A Delsarte–Yudin test of the harmonic frame {0, 1, 2, 4} modulo 7 as a ground state of 1/r² on ℂP³

N = 7 pure states of a system with 4 levels act as classical particles. Unit vectors x and y have the distance r = √(1 − |⟨x,y⟩|²). The energy E sums 1/r² over all 21 pairs, and E₀ is its minimum. The candidate is the states with amplitudes ω^(ja)/√4, where ω = exp(2πi/7), a runs over 0, 1, 2, 4, and j = 0, …, 6.

Bounds are rounded outwards (lower ones down, upper ones up).

Among the a, the differences 1, 2, …, 3 modulo 7 occur 2, 2, 2 times. So |Σ ω^(ja)|² = 2, 2, 2 for j = 1, …, 3, and dividing by 16 gives the squared overlaps.

With t = |⟨x,y⟩|², a pair has f(t) = 1/(1 − t). The zonal polynomials of ℂP³ are P₁ = (4t − 1)/3, P₂ = (15t² − 10t + 1)/6, P₃ = (56t³ − 63t² + 18t − 1)/10, … Decimals are calculated from unrounded values, and then rounded.
t | partners n | f | P₁ | P₂ | P₃
1/8 | 6 | 8/7 | −1/6 | −1/384 | 3/80
So E/N = ½ Σ n f = 24/7. The candidate's structure factors S_k = 1 + Σ n P_k are S₁ = 0, S₂ = 63/64, S₃ = 49/40, so it's a 1-design. Any configuration's S_k are sums of squares, and for h = Σ c_k P_k,
2E/N = 7c₀ − h(1) + Σ n (f − h) + Σ_(k≥1) c_k S_k.
A bound needs h ≤ f and c₁, c₂, … ≥ 0.

Equality needs h to touch f at the candidate's value of t, tangentially. That takes degree 1, which the design's strength covers. At t = 1/8, f = 8/7 and f′ = 64/49, so the tangent is h = 64/49 + (48/49) P₁. The slack f − h = (64/49)(t − 1/8)²/(1 − t) is nonnegative on [0, 1).

Hence E₀/N ≥ (7c₀ − h(1))/2 = (7 × 64/49 − 16/7)/2. Both slack sums vanish exactly on the candidate, so it is a ground state, and 3.42857 ≤ E₀/N ≤ 3.42858. Newton's products have no negative coefficient on P₁, P₂, …, so the proof works for every f with nonnegative derivatives: the candidate is universally optimal in Cohn and Kumar's sense.